The transverse-field Ising model on a 6-site fragment of the body-centred cubic lattice, at Γ = 1.5

With Pauli matrices on 6 sites, H = C − Γ Σ Xᵢ and C = Σ J ZᵢZⱼ over 8 bonds:
J = −1 on 1–3, 1–4, 2–3, 2–4, 3–5, 3–6, 4–5, 4–6
Bound the lowest energy E₀.

Bounds are rounded outwards (lower ones down, upper ones up), and the values g(b) are rounded down before they are summed. Errors come from the printed bounds.

C is least, −8, in 2 configurations, such as all up. So −8 − 6×1.5 = −17 ≤ E₀ ≤ −9, the energy with every X = 1. Give each site half of its bonds' energy, of size at most ½Σ|J|. Xᵢ anticommutes with that, so E₀ ≥ −4×√(1.5² + 1²) − 2×√(1.5² + 2²) ≥ −12.212.

No off-diagonal element is positive, so E₀ ≥ min Hψ/ψ over configurations, for any ψ > 0 (Barta). Take ψ = r^(C/2) with r = 0.75. If flipping site i raises C by 2bᵢ, then Hψ/ψ = Σ g(bᵢ) with g(b) = −b/2 − 1.5×0.75ᵇ, which is at least −2.475 at b = 4, −1.844 at 2, −1.5 at 0, −1.667 at −2, −2.741 at −4. The worst configuration at each value of C:
C | configurations | down spins of the worst | Hψ/ψ
−8 | 2 | {} | 2g(4) + 4g(2) ≥ −12.326
−4 | 8 | {1} | 5g(2) + g(−2) ≥ −10.887
0 | 44 | {3} | g(4) + 4g(0) + g(−4) ≥ −11.216
4 | 8 | {1,3,4} | g(2) + 5g(−2) ≥ −10.179
8 | 2 | {3,4} | 4g(−2) + 2g(−4) ≥ −12.15
So Barta's bound is E₀ ≥ −12.326.

The eigenvector certifies −10.96592 ≤ E₀ ≤ −10.96591. It has mean X ≈ 0.69, and weight ≈ 0.47 on the 2 minima of C. Optimized Barta and Rayleigh bounds, with sizes counted after symmetry, and errors from that upper end relative to the 1.96591 that it gains below −9:
  log ψ ∝ C (1 parameter): −12.298 (68%) and −10.868 (5.0%)
  + ZᵢZⱼ at distance 2 (3 parameters): −11.205 (12%) and −10.951 (0.76%)
  + any function of each bᵢ (5 parameters): −11.005 (2.0%) and −10.9632 (0.14%)
Minimizing ⟨H⟩ subject only to ⟨O†O⟩ ≥ 0 needs no enumeration. It gives −11.184 (11%; 11 moments) with O spanned by 1 and single Paulis, −11.184 (11%; 14 moments) with bond ZZ too and −10.96603 (<0.01%; 33 moments) with all bond strings.

The two simple lower bounds at other fields, each retuned:
Γ | anticommutation ≥ | r | Barta ≥ | E₀ ≤
0.25 | −8.16 | 0.46 | −8.24 | −8.07
1 | −10.13 | 0.677 | −10.26 | −9.26
3 | −19.87 | 0.8524 | −19.89 | −18.75
10 | −60.60 | 0.9514 | −60.61 | −60.20